Two electrons in an elliptic quantum dot

Two electrons in a trap with frequencies 1 and 2 have the relative Hamiltonian H = p² + ¼[x² + 4y²] + λ/r on ℝ², in oscillator units, with λ = 4. E₁ ≤ E₂ ≤ … are its triplet levels that are odd in x and even in y.

Bounds, including ρ, are rounded outwards (lower ones down, upper ones up). Gaps come from the printed numbers.

At λ = 0, the levels (i + ½) + 2(j + ½), with i odd and j even, begin with 2.5 at (1, 0), 4.5 at (3, 0), 6.5 at (1, 2), 6.5 at (5, 0) and 8.5 at (3, 2). The tangent 4/r ≥ 6/2.34 − 2r²/2.34³ takes 0.6244 off each squared trap frequency, leaving modes 0.6129 and 1.8373. So E₁ ≥ 4.402 from 2.5641 + 1.5 × 0.6129 + 0.5 × 1.8373 and E₂ ≥ 5.627 from 2.5641 + 3.5 × 0.6129 + 0.5 × 1.8373.

Trial functions are rᵏ cos lθ exp(−0.35r²), with θ the angle from the x axis and |l| ≤ k ≤ D. H sends rᵏ to (l² − k²)rᵏ⁻² + λrᵏ⁻¹ + (1.4k + 1.4)rᵏ + (0.51 − 0.75 cos²θ)rᵏ⁺², and between l = 1, 3 and 5, cos²θ has diagonal 3/4, 1/2, 1/2 and couplings 1/4 and 1/4.

Levels rise with λ, and if Eₙ₊₁ ≥ ρ, a state with mean η < ρ and variance σ² proves Eₙ ≥ η − σ²/(ρ − η). So start from E₅ ≥ 8.5, and raise λ while the Ritz value of E₄ (D = 28) stays under that.
λ | Ritz values just below η | η − σ²/(ρ − η) | from here on
3.9 | 4.72, 6.45, 8.16 | 8.4285 − (6.2×10⁻¹²)/(8.5 − 8.4285) | E₄ ≥ 8.428

At λ = 4, take ρ = 8.428. On the lowest three Ritz vectors, each negative eigenvalue μ of H − ρ against (H − ρ)² gives one of Lehmann's lower bounds ρ + 1/μ, from E₃ down. E₁'s gap is relative to its Coulomb shift 2.26.
D | functions | E₃ | E₂ | E₁ | σ² for E₁ | gap | time
4 | 6 | [5.94, 8.78] | [4.70, 6.92] | ≤ 4.811 | 0.23 | – | 8 ms
6 | 12 | [6.40, 8.34] | [4.75, 6.57] | [2.26, 4.77] | 0.032 | 111% | 9 ms
8 | 20 | [7.21, 8.23] | [6.449, 6.508] | [4.76285, 4.76375] | 0.0030 | 0.040% | 10 ms
12 | 42 | [8.176, 8.200] | [6.49968, 6.50005] | [4.7634655, 4.7634693] | 1.3×10⁻⁵ | 0.00017% | 30 ms
16 | 72 | [8.19896, 8.19918] | [6.4999983, 6.5000002] | [4.763468401, 4.763468413] | 3.9×10⁻⁸ | 5.3×10⁻⁷% | 40 ms
For E₁ alone, ρ = 5.627 would have served too. E₁'s trial state has weights 0.8788, 0.1124, 0.0083, 0.0005 in l = 1, 3, 5, 7, and under 0.0001 in each other l.